Critical couplings of the Woods–Saxon well of radius 4, from Birman–Schwinger traces

In the continuum in three dimensions, H = −∇² − g v(r) (ħ = 1, mass ½), with v(r) = 1/(1 + e^(r − 4)). Bound states with ℓ = 0 appear at couplings g₁ < g₂ < …. Bound the first two from the sums Tₙ = Σⱼ gⱼ⁻ⁿ, then repeat for ℓ = 1 and for ℓ = 2.

Bounds are rounded outwards (lower ones down, upper ones up). Percentages come from the printed numbers.

At zero energy the radial function is f, with f″ + 2f′/r = −g v f and f(0) = 1. It decays when the Jost function D(g) = f(∞) vanishes. Expanding f = Σ(−g)ⁿfₙ gives f₀ = 1 and fₙ₊₁(r) = ∫₀^r s v(s) [1 − s/r] fₙ(s) ds, and these nested integrals were enclosed with piecewise Taylor polynomials in 0.4 s. With D = Σ(−g)ⁿdₙ:

d₁ = ∫ r v dr ≈ 9.626702
d₂ ≈ 18.95558, d₃ ≈ 15.91260, d₄ ≈ 7.397591, d₅ ≈ 2.184473

Decimals are shown rounded, and later steps use unrounded values. D is the determinant Π(1 − g/gⱼ) of a positive kernel, so T₁ = d₁, T₂ = d₁T₁ − 2d₂, and so on by Newton's identities:

T₂ ≈ 92.67338 − 37.91116 ≈ 54.76222
T₃ ≈ 527.17957 − 182.47972 + 47.73779 ≈ 392.4376
T₄ ≈ 3777.880 − 1038.050 + 153.186 − 29.590 ≈ 2863.426
T₅ ≈ 20937.58

Positivity means Tₙ^(−1/n) < g₁ < Tₙ₋₁/Tₙ. By Bonferroni's inequalities, the first zero of D cut off at order n is a lower bound for odd n and an upper one for even n. A validated node count gives 0.136715931 < g₁ < 0.136715932, and brackets give each printed bound's relative error, from the middle of that interval.

n | Tₙ^(−1/n) | Tₙ₋₁/Tₙ | zero at order n
1 | 0.103 (25%) | none | 0.103 (25%)
2 | 0.1351 (1.2%) | 0.176 (29%) | 0.1457 (6.6%)
3 | 0.13658 (0.099%) | 0.1396 (2.1%) | 0.13625 (0.34%)
4 | 0.136703 (0.0095%) | 0.13706 (0.25%) | 0.136736 (0.015%)
5 | 0.1367145 (0.0010%) | 0.136761 (0.033%) | 0.13671538 (0.00040%)

Four traces also define a 2×2 Ritz problem, (T₁ − gT₂)(T₃ − gT₄) = (T₂ − gT₃)², or g² − 2.169296g + 0.2781812 = 0. Its roots G₁ ≈ 0.136872 and G₂ ≈ 2.0324 give g₁ ≤ 0.13688, 2.1 times closer than T₃/T₄, and g₂ ≤ 2.04. Taking G₂⁻⁴ ≈ 0.0586 out of T₄ raises that trace's bound from 0.1367031 to g₁ ≥ 0.1367038, which removes 5.5% of its error. Taking G₁⁻² ≈ 53.379 out of T₂ gives g₂ ≥ 0.850, which is 14% below the node count's g₂ ≈ 0.98943.

For ℓ = 1, the kernel is [1 − (s/r)³]/3:
d₁ = ∫ r v dr/3 ≈ 3.208901
d₂ ≈ 3.568898, d₃ ≈ 2.027163, d₄ ≈ 0.7000960
T₂ ≈ 10.297043 − 7.137796 ≈ 3.159247
T₃ ≈ 10.137709 − 11.452238 + 6.081490 ≈ 4.766961
T₄ ≈ 15.296704 − 11.275030 + 6.504965 − 2.800384 ≈ 7.726255
Then g² − 5.775335g + 3.154381 = 0, so 0.5998 ≤ g₁ ≤ 0.6108 and, from T₂, 1.44 ≤ g₂ ≤ 5.17.

For ℓ = 2, the kernel is [1 − (s/r)⁵]/5:
d₁ = ∫ r v dr/5 ≈ 1.925340
d₂ ≈ 1.478944, d₃ ≈ 0.6290057, d₄ ≈ 0.1714002
T₂ ≈ 3.70693536 − 2.95788892 ≈ 0.7490464
T₃ ≈ 1.442169 − 2.847471 + 1.887017 ≈ 0.4817150
T₄ ≈ 0.9274653 − 1.107798 + 1.211050 − 0.6856008 ≈ 0.3451165
Then g² − 11.47589g + 13.84767 = 0, so 1.304 ≤ g₁ ≤ 1.371 and, from T₃, 2.20 ≤ g₂ ≤ 10.11.

In these two cases node counts give g₁ ≈ 0.60142 and 1.3173, and g₂ ≈ 1.8943 and 3.0456, so g₂/g₁ goes from 7.24 to 3.15 and 2.31. Bargmann's 1/T₁ now falls short of g₁ by 48% and 61%, and T₂^(−1/2) by 6.5% and 12%. These intervals don't order the second ℓ = 0 level and the first ℓ = 2 level, which the node count puts at g ≈ 0.98943 and 1.3173.